An off-centre donor in a parabolic wire and a parallel magnetic field

The confinement has ω_x = 0.25 and ω_y = 0.25, and B = 1 lies along z. In effective atomic units and without spin, H = ½(p + A)² + 0.03125(x − 0.5)² + 0.03125y² − 1/r, with A = (−½y, ½x, 0). Enclose E, the lowest level with even parity under z → −z, in the 3D continuum.

Bounds, including intermediate ones, are rounded outwards (lower ones down, upper ones up). Gaps and percentages come from the printed numbers.

Expanded, H = H₀ − 1/r with H₀ = ½p² + (5/32)ρ² − 0.03125x + ½L_z + 0.0078125, where ρ² = x² + y². Its normal modes have Ω⁴ − 1.125Ω² + 1/256 = 0, or Ω = 0.05902 and 1.059, and motion along z is free. So its spectrum in the sector starts at E₀ ≈ 0.5590.

By the diamagnetic inequality, 0.45(p + A)² − 1/r ≥ −0.5/0.9. The rest of H is at least 0.0935, so E ≥ −0.4621. Giving 0.095p² to the attraction puts its level n = 1 at −0.5/0.19. Then H₀ − 0.095p² has Ω⁴ − 1.00625Ω² + 9.766e-6 = 0, or Ω = 0.003115 and 1.003; and a classical minimum of −0.11875, so it's at least 0.3843. Together, E ≥ −2.2473. From above, the trial function e^(−λr) with nℓ, m = 1s, 0 has ⟨H⟩ = 0.5λ² − λ + 0.0078125 + 0.3125/λ², and λ = 1.3 gives E ≤ −0.2622.

To prove E ≥ ε, show that H − ε has no negative eigenvalue. For a share t of the kinetic energy, write H − ε = [t(p² + λ²)/2 − 1/r] + W. The bracket is diagonal in the Sturmians, which are Coulomb functions with the common exponent λ and ⟨1/r⟩ = 1. Its entries are tλn − 1, with n = radial nodes + ℓ + 1, so only the first few are negative. If W ≥ 0, then W ≥ WP(PWP)⁻¹PW for any projector P (Aronszajn), and with P on a few Sturmians that leaves a finite matrix. For one function φ, with w = ⟨s, Wφ⟩ on each Sturmian s, the determinant changes sign, so that one negative eigenvalue is lifted, if ⟨φ, Wφ⟩ + Σw²/(tλn − 1) < 0. Sturmians left out of a table have w = 0.

Take t = 0.19, λ = 3.5 and ε = −0.78. Then H₀ − 0.095p² has Ω⁴ − 1.00625Ω² + 9.7656e-6 = 0, or Ω = 0.00311529 and 1.00312; and a classical minimum of −0.11875, so it's at least 0.38436. That is at least ε + tλ²/2 = 0.38375, so W ≥ 0. For the single Sturmian φ with nℓ, m = 1s, 0, which L_z annihilates,
  Wφ = [2.835/r − 5.3371875 + (5/32)ρ² − 0.03125x]φ.
The table has each operator's element between s and φ at λ = 1. By scaling, w is their sum with the weights −5.3371875/3.5 ≈ −1.5249, 0.15625/3.5³ ≈ 0.0036443 and −0.03125/3.5² ≈ −0.0025510, plus 2.835 for s = φ.
s (nℓ, m) | overlap | ρ² | x | w | tλn − 1 | w²/(tλn − 1)
1s, 0 | 1 | 2 | 0 | 1.317 | −0.335 | −5.178
2s, 0 | −√2/2 | −3√2 | 0 | 1.063 | 0.33 | 3.424
2p, 1 | 0 | 0 | −1 | 0.002551 | 0.33 | 2.0e-5
2p, −1 | 0 | 0 | 1 | −0.002551 | 0.33 | 2.0e-5
3s, 0 | 0 | 2√3 | 0 | 0.01262 | 0.995 | 1.6e-4
3p, 1 | 0 | 0 | 1/2 | −0.001276 | 0.995 | 1.6e-6
3p, −1 | 0 | 0 | −1/2 | 0.001276 | 0.995 | 1.6e-6
3d, 0 | 0 | −√6 | 0 | −0.008927 | 0.995 | 8.0e-5
4s, 0 | 0 | −1 | 0 | −0.003644 | 1.66 | 8.0e-6
4d, 0 | 0 | 1 | 0 | 0.003644 | 1.66 | 8.0e-6
The last column and ⟨φ, Wφ⟩ = 1.317 add up to −0.44 < 0. That lifts the bracket's only negative entry, so E ≥ −0.78.

A mixture φ = Σ c·s does better, at t = 0.18, λ = 3 and ε = −0.45. Then H₀ − 0.09p² has Ω⁴ − 1.0125Ω² + 3.90625e-5 = 0, or Ω = 0.00621142 and 1.00621; and a classical minimum of −0.05625, so it's at least 0.44996. That covers ε + tλ²/2 = 0.36. With ⟨X⟩ for ⟨s, Xφ⟩ at λ = 3,
  w = ⟨s, Wφ⟩ = 2.46·n·c − 4.0421875⟨1⟩ + 0.15625⟨ρ²⟩ − 0.03125⟨x⟩, as L_z annihilates φ.
s (nℓ, m) | c | ⟨1⟩ | ⟨ρ²⟩ | ⟨x⟩ | w | tλn − 1 | w²/(tλn − 1)
1s, 0 | 8 | 3.37377 | 1.06400 | 0 | 6.2088 | −0.46 | −83.803
2s, 0 | −3 | −3.88562 | −2.81263 | 0 | 0.50693 | 0.08 | 3.2122
2p, 1 | 0 | 0 | 0 | −1.5960 | 0.049875 | 0.08 | 0.0311
2p, −1 | 0 | 0 | 0 | 1.5960 | −0.049875 | 0.08 | 0.0311
3s, 0 | 0 | 1.22474 | 3.20372 | 0 | −4.4500 | 0.62 | 31.940
3p, 1 | 0 | 0 | 0 | 1.38725 | −0.043352 | 0.62 | 0.00303
3p, −1 | 0 | 0 | 0 | −1.38725 | 0.043352 | 0.62 | 0.00303
3d, 0 | 0 | 0 | −1.6880 | 0 | −0.26375 | 0.62 | 0.112
4s, 0 | 0 | 0 | −1.7105 | 0 | −0.26727 | 1.16 | 0.0616
4p, 1 | 0 | 0 | 0 | −0.37268 | 0.011646 | 1.16 | 1.17e-4
4p, −1 | 0 | 0 | 0 | 0.37268 | −0.011646 | 1.16 | 1.17e-4
4d, 0 | 0 | 0 | 1.2391 | 0 | 0.19361 | 1.16 | 0.0323
5s, 0 | 0 | 0 | 0.35136 | 0 | 0.054900 | 1.7 | 0.00177
5d, 0 | 0 | 0 | −0.29397 | 0 | −0.045933 | 1.7 | 0.00124
Here Σ cw = 48.15 and the last column sums to −48.37. Their total is negative, so E ≥ −0.45.

Now P takes all Sturmians with n ≤ N. The upper bound is Rayleigh–Ritz's in the same shells, with its own λ, and both are checked in interval arithmetic.
N | functions | λ | t | lower | upper | gap/binding | seconds, given λ
1 | 1 | 3.5 | 0.19 | −0.78 | −0.262 | 0.61 | 0.01
2 | 4 | 2 | 0.194 | −0.43 | −0.279 | 0.18 | 0.02
3 | 10 | 2.5 | 0.19 | −0.315 | −0.2897 | 0.030 | 0.01
5 | 35 | 2.5 | 0.19 | −0.2927 | −0.29155 | 0.0014 | 0.02
7 | 84 | 2.5 | 0.19 | −0.291730 | −0.291672 | 6.8e-5 | 0.04
10 | 220 | 2.5 | 0.19 | −0.29168421 | −0.29168314 | 1.3e-6 | 0.2
14 | 560 | 2.5 | 0.19 | −0.2916834072 | −0.2916833989 | 9.8e-9 | 1
With E₀ ≈ 0.55901699437, the binding energy obeys 0.8507003932 ≤ E₀ − E ≤ 0.8507004016, and relative gaps use its lower end. The earlier lower bounds fall short of the best upper one by 20% (diamagnetic inequality), 230% (shared kinetic energy), 57% (one-function projection) and 19% (mixture).

Perturbation theory from −1/2 adds 41/128 at first order, and −0.3499 (ℓ = 0), −0.002197 (ℓ = 1) and −125/1536 (ℓ = 2) at second order. Its total, −0.613, is below the best lower bound by 38% of the binding energy.

Keeping only the lowest angular momenta, at N = 7 and the same λ, with t searched afresh:
max ℓ | its weight in ψ at N = 14 (uncertified) | lower | upper
0 | 0.9902 | none found | −0.281
1 | 0.0013 | −0.313 | −0.2822
2 | 0.0082 | −0.29246 | −0.29126
3 | 3.9e-5 | −0.29240 | −0.29131
4 | 2.0e-4 | −0.291752 | −0.291651

The best Ritz function's moments (uncertified), with the first trial's in brackets, are ⟨1/r⟩ ≈ 1.22 (1.30), ⟨x²⟩ ≈ 0.505 (0.592), ⟨y²⟩ ≈ 0.502 (0.592), ⟨z²⟩ ≈ 0.722 (0.592), ⟨x⟩ ≈ 0.0451 (0) and ⟨L_z⟩ ≈ −0.00110 (0).

Other levels, bounded the same way:
sector | level | lower | upper | level − E ≥ | ≤
odd in z | 1 | 0.29645 | 0.29723 | 0.58813 | 0.58892

Varying B:
B | E₀ | binding at least | at most
0.35 | 0.3052 | 0.72370 | 0.72371
0.7 | 0.4301 | 0.79059 | 0.79061
1 | 0.5590 | 0.85070 | 0.85071
1.4 | 0.7433 | 0.92557 | 0.92558